A parabolic quantum dot with Rashba coupling in a magnetic field

An electron in the continuum plane has H = ½π² + 18r² + (σ_xπ_y − σ_yπ_x) + ½σ_z, with π = p + 1.75(−y, x) for a field B = 3.5, Pauli matrices σ and ħ = m = e = 1. Enclose E, the lowest level with J = L_z + σ_z/2 = 3/2.

Bounds, including intermediate ones, are rounded outwards (lower ones down, upper ones up). Relative gaps and percentages come from the printed numbers.

The Fock–Darwin frequencies are Ω = √(36 + 3.0625) = 6.25 and Ω ± B/2 = 8 and 4.5. With n₊ and n₋ circular quanta, L_z = n₊ − n₋ and the energy is 6.25 + 8n₊ + 4.5n₋ + ½σ_z. The coupling raises n₊ while turning ↑ to ↓, with the squared element (1·8)²(n₊ + 1)/6.25 = 10.24(n₊ + 1), and raises n₋ while turning ↓ to ↑, with 3.24(n₋ + 1). The sector is a chain with energies aᵢ and bonds bᵢ from i to i + 1:
i | n₊, n₋, spin | aᵢ | bᵢ²
0 | 1, 0, ↑ | 14.75 | 20.48
1 | 2, 0, ↓ | 21.75 | 3.24
2 | 2, 1, ↑ | 27.25 | 30.72
3 | 3, 1, ↓ | 34.25 | 6.48
4 | 3, 2, ↑ | 39.75 | 40.96
5 | 4, 2, ↓ | 46.75 | 9.72
6 | 4, 3, ↑ | 52.25 | 51.2
7 | 5, 3, ↓ | 59.25 | 12.96

Read as a gauge field, the coupling costs 1, and the diamagnetic inequality gives H ≥ 6 − 1 − 0.5 = 4.5. Completing a square on each mode instead leaves 6.25 + 0.5 − 1.28 for ↑ and 6.25 − 0.5 − 0.72 for ↓, so H ≥ 5.03.

Cutting the chain gives upper bounds. For lower bounds, Cauchy–Schwarz trades each bond b of the tail for shifts −w and −b²/w of its two sites. If the tail then stays above ε, there are at most as many levels below ε as negative pivots dᵢ = aᵢ − ε − bᵢ²/dᵢ₊₁.

Keep 3 sites, with w alternating between 1.5 and 0.26 from b₂ on. Site 3 becomes 34.25 − 0.26 − 30.72/1.5 ≥ 13.5100, and site 4 becomes 39.75 − 1.5 − 6.48/0.26 ≥ 13.3269. Every two sites these rise by 5.7 and 0.038. At ε = 12.4807:
  d₂ = 14.7693 − 1.5 ≈ 13.2693
  d₁ = 9.2693 − 3.24/13.2693 ≈ 9.025127
  d₀ = 2.2693 − 20.48/9.025127 ≈ 0.000080
With no negative pivots, E ≥ 12.4807. The plain cut at ε = 12.4858 has
  d₂ = 14.7642
  d₁ = 9.2642 − 3.24/14.764 ≈ 9.04475
  d₀ = 2.2642 − 20.48/9.04475 ≈ −0.000097
With one negative pivot, E ≤ 12.4858.

Keep 6 sites, with w alternating between 0.26 and 1.2 from b₅ on. Site 6 becomes 52.25 − 1.2 − 9.72/0.26 ≥ 13.665384615, and site 7 becomes 59.25 − 0.26 − 51.2/1.2 ≥ 16.323333333. Every two sites these rise by 0.038 and 4.0. At ε = 12.481029295:
  d₅ = 34.268970705 − 0.26 ≈ 34.00897071
  d₄ = 27.268970705 − 40.96/34.00897071 ≈ 26.064582594
  d₃ = 21.768970705 − 6.48/26.064582594 ≈ 21.5203574776
  d₂ = 14.768970705 − 30.72/21.5203574776 ≈ 13.34148512387
  d₁ = 9.268970705 − 3.24/13.34148512387 ≈ 9.026119180607
  d₀ = 2.268970705 − 20.48/9.026119180607 ≈ 0.000000000070
With no negative pivots, E ≥ 12.481029295. The plain cut at ε = 12.481029317 has
  d₅ = 34.268970683
  d₄ = 27.268970683 − 40.96/34.269 ≈ 26.07372
  d₃ = 21.768970683 − 6.48/26.07372 ≈ 21.5204446
  d₂ = 14.768970683 − 30.72/21.5204446 ≈ 13.34149088
  d₁ = 9.268970683 − 3.24/13.34149088 ≈ 9.0261192634
  d₀ = 2.268970683 − 20.48/9.0261192634 ≈ −0.0000000011
With one negative pivot, E ≤ 12.481029317.

In exact arithmetic, with gaps relative to the oscillator energy 6.25:
sites | first w | lower | upper | relative gap | seconds
1 | 2.3 | 12.4 | 14.8 | 0.38 | 0.03
2 | 0.26 | 12.477 | 12.529 | 0.0083 | 0.06
3 | 1.5 | 12.4807 | 12.4858 | 8.2e-4 | 0.04
4 | 0.26 | 12.481026 | 12.481089 | 1.0e-5 | 0.04
5 | 1.3 | 12.4810290 | 12.4810320 | 4.8e-7 | 0.04
6 | 0.26 | 12.481029295 | 12.481029317 | 3.5e-9 | 0.04

The eigenstate's weights on sites 0 to 5 are about 0.7960, 0.2001, 0.0036, 2.4e-4, 2.3e-6 and 8.2e-8 (uncertified). They give ⟨σ_z⟩ ≈ 0.599. Second-order perturbation theory from site 0 gives 14.75 − 20.48/7 ≈ 11.824, which is below the best lower bound by 11% of 6.25.

The lowest level at six values of J:
J | without the coupling | lower | upper
3/2 | 14.75 | 12.48102 | 12.48103
1/2 | 6.75 | 5.47363 | 5.47364
−1/2 | 5.75 | 5.13950 | 5.13951
−3/2 | 10.25 | 9.13829 | 9.13830
−5/2 | 14.75 | 13.20245 | 13.20246
−7/2 | 19.25 | 17.31140 | 17.31141
Of these, J = −1/2 is the lowest. Any other J has n₊ ≥ 2 or n₋ ≥ 4, so its quanta carry at least 16. Completing squares with a share 0.3 of that energy absorbs the coupling, and leaves at least 6.25 + 0.7·16 + min(0.5 − 1.28/0.3, −0.5 − 0.72/0.3) ≥ 13.683, so J = −1/2 is the ground state.